Quantum Max Cut on a graph with 6 vertices and 8 edges, with weights

On 6 qubits, hᵢⱼ = (1 − SWAPᵢⱼ)/2 projects on a singlet. Bound the top eigenvalue λ of Σ w hᵢⱼ over the 8 edges:
w = 2 on 1–2, 1–6, 2–6, 4–5, 4–6, 5–6
w = 1 on 2–3, 3–4

Bounds are rounded outwards (lower ones down, upper ones up). Percentages come from the printed bounds, and the share of λ that the matching achieves is rounded down.

Any state's score bounds λ from below. A maximum cut, {1,3,5,6} | {2,4}, misses 1–6, 5–6, and scores 10/2 as a product state. Singlets on the matching 1–6, 2–3, 4–5 leave 1/4 on the other edges, and score 5 + 9/4 = 7.25.

From above, a star of d edges has Σh ≤ (d+1)/2, so the positive parts of 2⟨h⟩ − 1 form a fractional matching. Its dual, yᵢ + yⱼ ≥ w with y = 1 on {1,2,4,5,6} (0 elsewhere), gives λ ≤ (14 + 5)/2 = 9.5.

Squares of Hermitian operators are nonnegative, and expand by h² = h and {hᵢⱼ, hᵢₖ} = (hᵢⱼ + hᵢₖ − hⱼₖ)/2. Images are under (1 5)(2 4).
  (3 − 2(h₂₃ + h₃₄))² = 9 − 6(h₂₃ + h₃₄) − 2h₂₄, weight 1
  (3 − 2(h₁₂ + h₁₆ + h₂₆))² = 9 − 6(h₁₂ + h₁₆ + h₂₆), weight 2, 2 images
The weighted sum is ≥ 0, with constant 9 + 2×2×9 = 45. Dropping non-edges, each coefficient of −h should reach 6w:
  1–2, 4–5: 2×6 = 12
  1–6, 5–6: 2×6 = 12
  2–3, 3–4: 6
  2–6, 4–6: 2×6 = 12
So λ ≤ 45/6 = 7.5.

Diagonalization certifies 7.42901 ≤ λ ≤ 7.42902. Measured from the lower end, the stars are 28% off and these squares 0.96%. At level k of a hierarchy, a semidefinite program finds the best sum of squares of degree-k polynomials in Paulis or swaps:
  Pauli level 1 (9 moments): λ ≤ 9.5001, 28% off
  swap level 1 (34 moments): λ ≤ 7.4376, 0.12% off
  Pauli level 2 (34 moments): λ ≤ 7.42902, <0.001% off
  swap level 2 (43 moments, 0.2 s): λ ≤ 7.42902, <0.001% off

Uncertified ⟨h⟩ at swap level 1 (in brackets, the top eigenstate), for one edge of each symmetry class: 0.60 (0.65) on 1–2, 0.69 (0.72) on 1–6, 0.72 (0.72) on 2–3, 0.20 (0.13) on 2–6. The relaxation puts 4.007 on the 10 pairs within {1,2,3,4,6}, where a total spin ≥ 1/2 allows (5 − 1)(5 + 3)/8 = 4. That constraint with its symmetry images gives 7.4373, closing 3% of the gap.

Total spin 3 scores 0. For each lower total spin S, the top eigenvalue, and its bound from swap level 1 with ⟨hS²⟩ = S(S+1)⟨h⟩ imposed:
  S = 2, irrep [5,1], dimension 6 − 1 = 5: x/2 ≈ 5.078, where x³ − 19x² + 104x − 144 = 0; bound 5.078
  S = 1, irrep [4,2], dimension 15 − 6 = 9: 6.919; bound 6.968
  S = 0, irrep [3,3], dimension 20 − 15 = 5: x/2 ≈ 7.429, where x³ − 32x² + 315x − 896 = 0; bound 7.430
Only S = 0 has a bound reaching λ.

By the printed squares alone, the matching achieves 7.25/7.5 ≥ 96.6% of λ.